The head of the 2 ← 0 band of ⁷⁵As¹⁵N

For the ¹Σ⁺ state of ⁷⁵As¹⁵N, let ρ = r/(1.638 Å) > 0 be the scaled bond length and z = 1 − 1/ρ. At rotational quantum number J, in cm⁻¹,

H_J = 0.5027(−d²/dρ² + J(J + 1)/ρ²) + V, V = 528000z² − 600000z³ − 740000z⁴ + 310000z⁵ + 19000000z⁶.

The constant B = 0.5027 belongs to the reduced mass 12.498 u. V was fitted to CCSD(T)/def2-TZVPP energies from 1.43 to 1.88 Å (rms error 4 cm⁻¹ about its unrounded minimum) and made to keep a single well outside that range; the rounded numbers define H_J.

Its eigenvalues are E(v, J), v = 0, 1, …. The R branch has lines R(J) = E(2, J + 1) − E(0, J). Find a J at which they stop rising and turn back, and prove it. All claims are about this model, not about experiment.

Bounds, including derived ones, are rounded outwards (lower ones down, upper ones up). Widths come from the rounded bounds, not all of which are printed.

An uncertified grid solution has rotational constants B₀ = 0.501124 and B₂ = 0.494780. With m = J + 1 the lines are then near 2028.48 + 0.995904m − 0.006344m², highest at J ≈ 77.49. The centrifugal term −4Dm³, with D = 0.5027²/528000 = 4.79×10⁻⁷, moves this to 74.9, and the grid's own lines peak at J = 74. A proof needs opposite signs for

R(74) − R(73) = E(2, 75) − E(2, 74) − E(0, 74) + E(0, 73),
R(75) − R(74) = E(2, 76) − E(2, 75) − E(0, 75) + E(0, 74).

Upper bounds alone decide neither. Sharp lower bounds up to v = 2 need a rough one on v = 3. Sturm's theorem gives V ≥ 407000z² on z < 1. This Kratzer potential has the exact levels 407000·(1 − g/n²), with g = 407000/0.5027 = 809628.009 and n = v + ½ + √(g + (J + ½)²). Hence E(3, 73) ≥ 5814 (n = 906.290263), E(3, 74) ≥ 5886 (n = 906.372227), E(3, 75) ≥ 5960 (n = 906.455292) and E(3, 76) ≥ 6034 (n = 906.539456).

At J = 75, the 3 functions ρ^(1008 + k) exp(−997ρ), k = 0, 1, 2, have Ritz values θ = 3354.60, 4356.29, 5347.52, rounded up. The residuals (H − θᵢ)φᵢ of the Ritz vectors have the Gram matrix

G ≈ [273.1, −87.74, 71.54; −87.74, 1070, −269.7; 71.54, −269.7, 2595].

The distances to 5960 are d = 2605, 1604, 612.5. Lehmann's lower bounds are the eigenvalues of the matrix form of Temple's formula,

θᵢδᵢⱼ − Gᵢⱼ/√(dᵢdⱼ) ≈ [3354.49, 0.04, −0.06; 0.04, 4355.61, 0.27; −0.06, 0.27, 5343.28],

namely E(0, 75) ≥ 3354.48, E(1, 75) ≥ 4355.61 and E(2, 75) ≥ 5343.27.

The table's first two rows take their upper bounds from ρ^1008 to ρ^1010, times exp(−997ρ), and each later row adds one power at either end. Widths of enclosures are relative to 2B = 1.0054, the spacing of lines near the band's origin. Bounds that are not printed are kept to 6 decimals. Lehmann's times leave out optimizing the Kratzer potential and the exponents.

lower bounds | width of E(0, 75) | width of E(2, 75) | R(74) − R(73) | R(75) − R(74) | time
Kratzer | 6160% | 27200% | [−335, 336] | [−335, 336] | 300 ms
Lehmann, 3 functions | 12% | 423% | [−4.4, 4.4] | [−4.5, 4.5] | 20 ms
Lehmann, 5 functions | 0.0054% | 409% | [−4.1, 4.2] | [−4.2, 4.2] | 20 ms
Lehmann, 7 functions | 0.00020% | 0.49% | [0.003, 0.014] | [−0.0102, −0.0003] | 30 ms
Lehmann, 9 functions | 9.9×10⁻⁵% | 0.023% | [0.00845, 0.00890] | [−0.00553, −0.00503] | 40 ms
Lehmann, 11 functions | 9.9×10⁻⁵% | 0.00040% | [0.008680, 0.008689] | [−0.005277, −0.005268] | 50 ms

Both signs are first decided with 7 functions. The last row gives

J | E(0, J) | E(2, J + 1) | R(J)
73 | [3206.761416, 3206.761417] | [5273.241424, 5273.241427] | [2066.480007, 2066.480011]
74 | [3280.148297, 3280.148298] | [5346.636989, 5346.636993] | [2066.488691, 2066.488696]
75 | [3354.505362, 3354.505363] | [5420.988782, 5420.988785] | [2066.483419, 2066.483423]

So the R branch of ⁷⁵As¹⁵N turns back at J = 74, about 38.0 cm⁻¹ above the band's origin. The rigid estimate 77.49 is 3 lines too late, and the corrected one, 74.9, is 1 line too late.

Gaps and ratios use the printed bounds unless stated. Intermediate decimals and uncertified values are each rounded from full precision.